Casimir inequalities for the spin-3/2 Heisenberg trimerized chain

Each cell n ∈ ℤ has spins aₙ, bₙ and cₙ of length 3/2 (ħ = 1), and

H = Σₙ [2 (aₙ·bₙ + bₙ·cₙ) + cₙ·aₙ₊₁].

Bound the ground-state energy per cell, e, in exact rationals by adding angular momenta.

Bounds and percentage ranges are rounded outwards (lower ends down, upper ends up). The gap and percentages come from the printed bounds.

Averaged over n, let x = ⟨aₙ·bₙ + bₙ·cₙ⟩/2 and y = ⟨cₙ·aₙ₊₁⟩, so that e = 4x + y. A block here is two groups of spins, with one coupling inside each and one between them. The pairs in a group of total length A add up to [A(A + 1) − Σs(s + 1)]/2, and groups of lengths A ≥ B have a scalar product in [−B(A + 1), AB]. A block's lowest level, averaged over its images under the lattice's symmetries, is a linear inequality on the means, and a linear program combines these.

Single bonds give x ≥ −15/4 and y ≥ −15/4, so e ≥ −15 − 15/4 = −75/4 = −18.75.

Blocks of three spins:
- b₁·(a₁ + c₁) ≥ −3/2×(3 + 1), so x ≥ −3 (the last optimum had −15/4).
- c₁·(b₁ + a₂) ≥ −3/2×(3 + 1), so x + y ≥ −6 (was −15/2).
Then e = 3x + (x + y) ≥ −9 − 6 = −15. An optimal point is x = −3, y = −3. Such blocks of four, five or six gain nothing in x and y alone.

All two-group blocks of up to six among seven consecutive spins (ordered a₁, b₁, c₁, a₂, …), with 12 unknowns, stay at −15.

From above, take products of blocks in which two groups at full length are coupled to their least total spin. The projection theorem gives the moments, and a bond between blocks has their product. Periods of 1, 2 and 3 cells were searched.
- Single spins, repeated every two cells: point a₁, c₁, b₂ up and b₁, a₂, c₂ down. Then x = −9/4 and y = −9/4, so e ≤ −45/4 = −11.25.
- Pairs: nothing lower was found.
- Up to five spins, repeated every two cells: couple a₁ + c₁ (spin 3) with b₁ to total spin 3/2, pointing up, so that, for example, ⟨a₁·b₁⟩ = −3, ⟨aᶻ₁⟩ = 6/5 and ⟨bᶻ₁⟩ = −9/10; likewise a₂ + c₂ with b₂, pointing down. Then x = −3 and y = −36/25, so e ≤ −336/25 = −13.44.

Numerically, locally translation-invariant density matrices on 6 spins certify e ≥ −14.579 (0.5 s for the best cluster tried), and a matrix-product state of bond dimension 32 certifies e ≤ −14.264 (1 s). The gap between the rational bounds −15 and −336/25 is 1.56, about 11% of |e| ≈ 14.264. By the numerical bounds, the rational lower bound's own error is 26 to 48% of that gap.

The matrix-product state has x = −2.928 and y = −2.552 (uncertified). Its excess over −15, which includes its own error, is the sum of each inequality's slack times its multiplier:

inequality | slack | multiplier | product
x ≥ −3 | 0.072 | 3 | 0.216
x + y ≥ −6 | 0.520 | 1 | 0.520

These products, from the rounded means, add up to 0.736.

With coupling J on the y bonds, e = 4x + Jy. The inequalities above give:

J | optimal x, y | e ≥
0 to 4 | −3, −3 | −12 − 3J
4 to 8 | −9/4, −15/4 | −9 − (15/4)J